How much frustration a ferromagnet on the square-octagon lattice with the diameters of its octagons survives, J = (−1, −1, J₃)

Spins 1/2 sit on the infinite square-octagon lattice with the diameters of its octagons. Its 2D cell has four sites (A1 to A4), and A4(0,−1) is A4 shifted by (0,−1) cells. Each cell's ten bonds form three symmetry classes:
class 1, J₁ = −1: A1–A2, A1–A3, A2–A4, A3–A4 (making squares)
class 2, J₂ = −1: A1–A4(0,−1), A2–A3(1,0) (making dimers)
class 3, J₃ > 0: A1–A4(1,−1), A1–A4(−1,−1), A2–A3(1,1), A2–A3(1,−1) (diameters, making chains)
H = Σ J Sᵢ·Sⱼ counts each bond once, with ħ = 1. Bound J₃*, the largest J₃ at which the fully polarized state is a ground state.

Bounds, including the single magnon's threshold, are rounded outwards (lower ones down, upper ones up), and a tiny safety margin can shift even round values. Gaps and percentages come from the printed bounds, but the figure after “at least” is the exact difference, rounded down.

Let p₁, p₂, p₃ average the singlet projector Π = 1/4 − S·S by class. A cell's energy exceeds the polarized state's by 4p₁ + 2p₂ − 4J₃p₃. Three spins obey aΠ₁₂ + bΠ₂₃ ≥ Π₁₃/(1/a + 1/b) for a, b > 0, like conductances in series. The path A1–A4(0,−1)–A2(0,−1)–A3(1,−1)–A4(1,−1) spans a class-3 bond. Sharing each ferromagnetic coupling among that path's symmetry copies gives 1/2 to each of its two class-1 bonds and 1/4 to each of its two class-2 bonds. So J₃* ≥ 1/(2 × 2 + 2 × 4) = 1/12.

To test magnons of long wavelength, tilt the spins by small angles proportional to u = 0, 1, −1, 0 on A1, A2, A3, A4, growing by 5 and 0 per cell along the axes. A bond's Π is then proportional to (Δu)², and by class Σ(Δu)² is 4 × 1² = 4, 9 and 2 × 3² + 2 × 5² = 68. So J₃* ≤ (4 + 9)/68 = 13/68 < 0.192.

Each of these optimized states lies below the polarized one for J₃ over its entry, by interval arithmetic.
state | J₃* ≤
one magnon, with Bloch phases (0°, 180°) per cell | 0.191
two magnons over 3000 nearby relative positions, with Bloch phases (0°, 0°) per cell | 0.188
16 unentangled spins, repeated by (2,0) (0,2), with p₃ = 0.50 | 0.192
one 16-site cluster, repeated by (2,0) (0,2), with p₃ = 0.51 | 0.181
one 16-site cluster joined by four 4-site gates, repeated by (2,0) (0,2), with p₃ = 0.53 | 0.173
A search for compact bound states of three or four magnons found none that beats one magnon.

Spread the coefficients of 4p₁ + 2p₂ − 4J₃p₃ over a cluster to make an operator W, perhaps with added terms whose weights cancel over equivalent places. If W ≥ 0, then summing its symmetry copies shows that no state lies below the polarized one, so J₃* ≥ J₃. Here are six of 50 clusters tried with tuned weights, each the best trade-off of bound and simplicity in its size range, except IV, picked as a weaker contrast:
I, a square with two of its twelve neighbours: A1, A4(0,−1), A1(1,0), A4(1,−1), A2(0,−1), A3(1,−1)
II, a square with five of its twelve neighbours: A1, A2, A3(1,−1), A4(1,−1), A1(1,0), A3(1,0), A2(0,−1), A4(0,−1), A1(1,−1)
III, a pentagon with six of its 13 neighbours: A1, A2, A3(1,0), A1(1,0), A4(0,−1), A4(1,−1), A2(0,−1), A3(1,−1), A4, A3, A2(1,0)
IV, a square with eight of its twelve neighbours: A1, A4(0,−1), A1(1,0), A4(1,−1), A2, A2(0,−1), A3(1,0), A3(1,−1), A3, A2(1,0), A3(0,−1), A2(1,−1)
V, a pentagon with seven of its 13 neighbours and one further site: A1, A2, A3(1,0), A1(1,0), A4(0,−1), A4(1,−1), A2(0,−1), A3(1,−1), A4, A3, A4(1,0), A2(1,0), A1(0,1)
VI, a class-2 bond with its eight neighbours and four further sites: A1, A4(0,−1), A2, A3, A2(0,−1), A3(0,−1), A1(1,0), A1(−1,0), A4(1,−1), A4(−1,−1), A2(−1,0), A3(1,0), A2(−1,−1), A3(1,−1)
The table has the best J₃ at which a search by Newton's method certified each, to 0.001, with the number of free weights in brackets.
cluster | sites | equal weights | tuned weights | added pair terms | added four-site terms | gap relative to 0.173 | seconds
I | 6 | 0.076 | 0.083 (1) | 0.111 (3) | none free | 36% | 0.3
II | 9 | 0.115 | 0.122 (10) | 0.126 (24) | not run | 27% | 1
III | 11 | 0.106 | 0.127 (13) | 0.134 (42) | not run | 23% | 12
IV | 12 | 0.100 | 0.124 (3) | 0.130 (7) | not run | 25% | 2
V | 13 | 0.102 | 0.130 (17) | 0.136 (61)* | not run | 21% | 47
VI | 14 | 0.131 | 0.140 (4) | 0.141 (10) | not run | 18% | 6
A * after a bound marks a search that stopped early.

At J₃ = 0.13, number the sites of VI from 1 to 14 and share out these weights evenly:
Π, class 1, total 4: 2.3 over 1–3, 1–4, 2–5, 2–6; 1.7 over 7–12, 8–11, 9–14, 10–13
Π, class 2, total 2: 0.5 over 1–2; 1.1 over 3–12, 4–11, 5–14, 6–13; 0.4 over 7–9, 8–10
Π, class 3, total −0.52: −0.22 over 1–9, 1–10, 2–7, 2–8; −0.3 over 3–14, 4–13, 5–12, 6–11
Interval Cholesky factorization proves W ≥ 0.016 outside the polarized multiplet, where it vanishes, so J₃* ≥ 0.13. The table's 0.140 comes from a separate certificate at that J₃, with the weights tuned to seven decimals.

The best lower bound is the table's entry for VI with added pair terms, whose certificate isn't printed. So 0.141 ≤ J₃* ≤ 0.173. Cluster VI closes 64% of the distance from 1/12 to 0.173. The softest single magnon found would put the threshold at 0.191, which the state of one 16-site cluster joined by four 4-site gates proves too high by at least 0.017.